An acceptor in a cubic valence band

The Luttinger parameters are γ₁ = 1, γ₂ = 0.3 and γ₃ = 0.1. With spin-3/2 matrices J, in effective atomic units, H = 0.875p² − 0.3Σ_a p_a²J_a² − 0.1Σ_(a<b) p_ap_b(J_aJ_b + J_bJ_a) − 1/r. Enclose E, the lowest level with F_z = L_z + J_z ≡ 3/2 mod 4 and even parity, in the 3D continuum.

Bounds, including intermediate ones, are rounded outwards (lower ones down, upper ones up); even an exact value may get a small safety margin. Gaps and percentages come from the printed numbers.

The bands' inverse masses are 0.4 and 1.6 along [001], and 0.8 and 1.2 along [111]. The kinetic energy is ½p·Gp for a 12×12 matrix G, whose symmetric choice has eigenvalues 0.2315 (×4), 0.7 (×2), 1.468 (×4) and 1.9 (×2). The momenta commute, so 0.2iε_abc J_c can be added to G_ab for free, which makes them 0.4 (×6), 1.2 (×4) and 2.4 (×2).

The kinetic energy is at least 0.1995p², and the sector's lowest Coulomb level has n = 1, so E ≥ −1/(2·0.399·1²) ≥ −1.2532. From above, the trial function e^(−λr) with nℓ, m, spin = 1s, 0, 3/2 has ⟨H⟩ = 0.5λ² − λ, and λ = 1 gives E ≤ −0.5.

To prove E ≥ ε, show that H − ε has no negative eigenvalue. For a share t of the kinetic energy, write H − ε = [t(p² + λ²)/2 − 1/r] + W. The bracket is diagonal in the Sturmians, which are Coulomb functions with the common exponent λ and ⟨1/r⟩ = 1. Its entries are tλn − 1, with n = radial nodes + ℓ + 1, so only the first few are negative. W is a sum of squares ‖Xψ‖². Projecting each Xψ on a few Sturmians can only lower it, and leaves a finite matrix (Bazley–Fox).

Take t = 0.39, λ = 1.9 and ε = −0.704, so that W = ½p·(G − 0.39)p + 0.00005. Drop the last term, which is positive. Let c₁ to c₈ be ψ's coefficients on (nℓ, m, spin) = (1s, 0, 3/2), (2s, 0, 3/2), (3s, 0, 3/2), (3d, 2, −1/2), (3d, 1, 1/2), (3d, 0, 3/2), (3d, −1, −3/2), (3d, −2, −1/2). The bracket is nonnegative on all others, and on these it gives
  −0.259c₁² + 0.482c₂² + 1.223c₃² + 1.223c₄² + 1.223c₅² + 1.223c₆² + 1.223c₇² + 1.223c₈².
Projected on n ≤ 2, the term in p·(G − t)p adds
  0.4346(c₁ − (√3/3)c₃ + (80√3/183)c₄ − (40√3/183)c₅ + (20√6/61)c₆ + (40√3/183)c₈)²
  + 0.1403(c₄ − 0.4661c₅ + 0.03139c₆ − 0.8879c₈)²
  + 0.5817(c₅ − 2.563e-4 c₆ + 0.2829c₇ + 0.007250c₈)²
  + 0.01403(c₆ + 0.003005c₇ + 0.4357c₈)²
  + 0.2480(c₇ − 0.004885c₈)²
  + 0.02388(c₈)².
The sum has the diagonal 0.176, 0.482, 1.37, 1.61, 1.90, 1.52, 1.52, 1.42. Eliminating c₈ down to c₁ gives the pivots 1.42, 1.52, 1.50, 1.87, 1.55, 1.32, 0.482, 0.0090. With no negative pivots, E ≥ −0.704.

Now every square is projected on n ≤ N + 1 and ℓ ≤ max ℓ + 1. The upper bound is Rayleigh–Ritz's on n ≤ N, with its own λ, and both are checked in interval arithmetic.
N | max ℓ | functions | λ | t | lower | upper | gap/binding | seconds, given λ
1 | 0 | 1 | 1.9 | 0.38 | −0.71 | −0.500 | 0.35 | 0.1
2 | 1 | 2 | 1.8 | 0.39 | −0.681 | −0.500 | 0.30 | 0.1
3 | 2 | 8 | 1.8 | 0.38 | −0.619 | −0.583 | 0.060 | 0.1
5 | 4 | 29 | 1.8 | 0.37 | −0.6036 | −0.5938 | 0.016 | 0.1
7 | 5 | 59 | 1.8 | 0.36 | −0.5993 | −0.5947 | 0.0077 | 0.1
10 | 6 | 156 | 1.8 | 0.36 | −0.5970 | −0.59538 | 0.0027 | 0.2
14 | 7 | 268 | 1.8 | 0.36 | −0.59610 | −0.59547 | 0.0011 | 0.4
20 | 8 | 640 | 1.8 | 0.36 | −0.59573 | −0.59550 | 3.9e-4 | 2
The binding energy obeys 0.59550 ≤ −E ≤ 0.59573, and relative gaps use its lower end. The earlier lower bounds fall short of the best upper one by 110% (G's least eigenvalue) and 18% (the worked projection).

Keeping only the lowest angular momenta, at N = 14 and the same λ, with t searched afresh:
max ℓ | its weight in ψ at N = 20 (uncertified) | lower | upper
0 | 0.9193 | −0.645 | −0.499
2 | 0.0779 | −0.5983 | −0.5905
4 | 0.0027 | −0.59623 | −0.59508

The best Ritz function's moments (uncertified), with the first trial's in brackets, are ⟨1/r⟩ ≈ 1.19 (1.00), ⟨r⟩ ≈ 1.30 (1.50), ⟨p²⟩ ≈ 1.68 (1.00), ⟨J_z⟩ ≈ 1.42 (1.50) and ⟨J_z²⟩ ≈ 2.16 (2.25).

Other levels, bounded the same way:
sector | level | lower | upper | level − E ≥ | ≤
F_z ≡ 1/2 mod 4, even | 1 | −0.59581 | −0.59548 | −0.00031 | 0.00025
F_z ≡ 3/2 mod 4, odd | 1 | −0.20181 | −0.20179 | 0.39369 | 0.39394
F_z ≡ 1/2 mod 4, odd | 1 | −0.20181 | −0.20179 | 0.39369 | 0.39394

Varying a factor on γ₂ and γ₃:
factor | binding at least | at most
0.3 | 0.50691 | 0.50711
0.6 | 0.52932 | 0.52953
0.9 | 0.57350 | 0.57377
1 | 0.59550 | 0.59573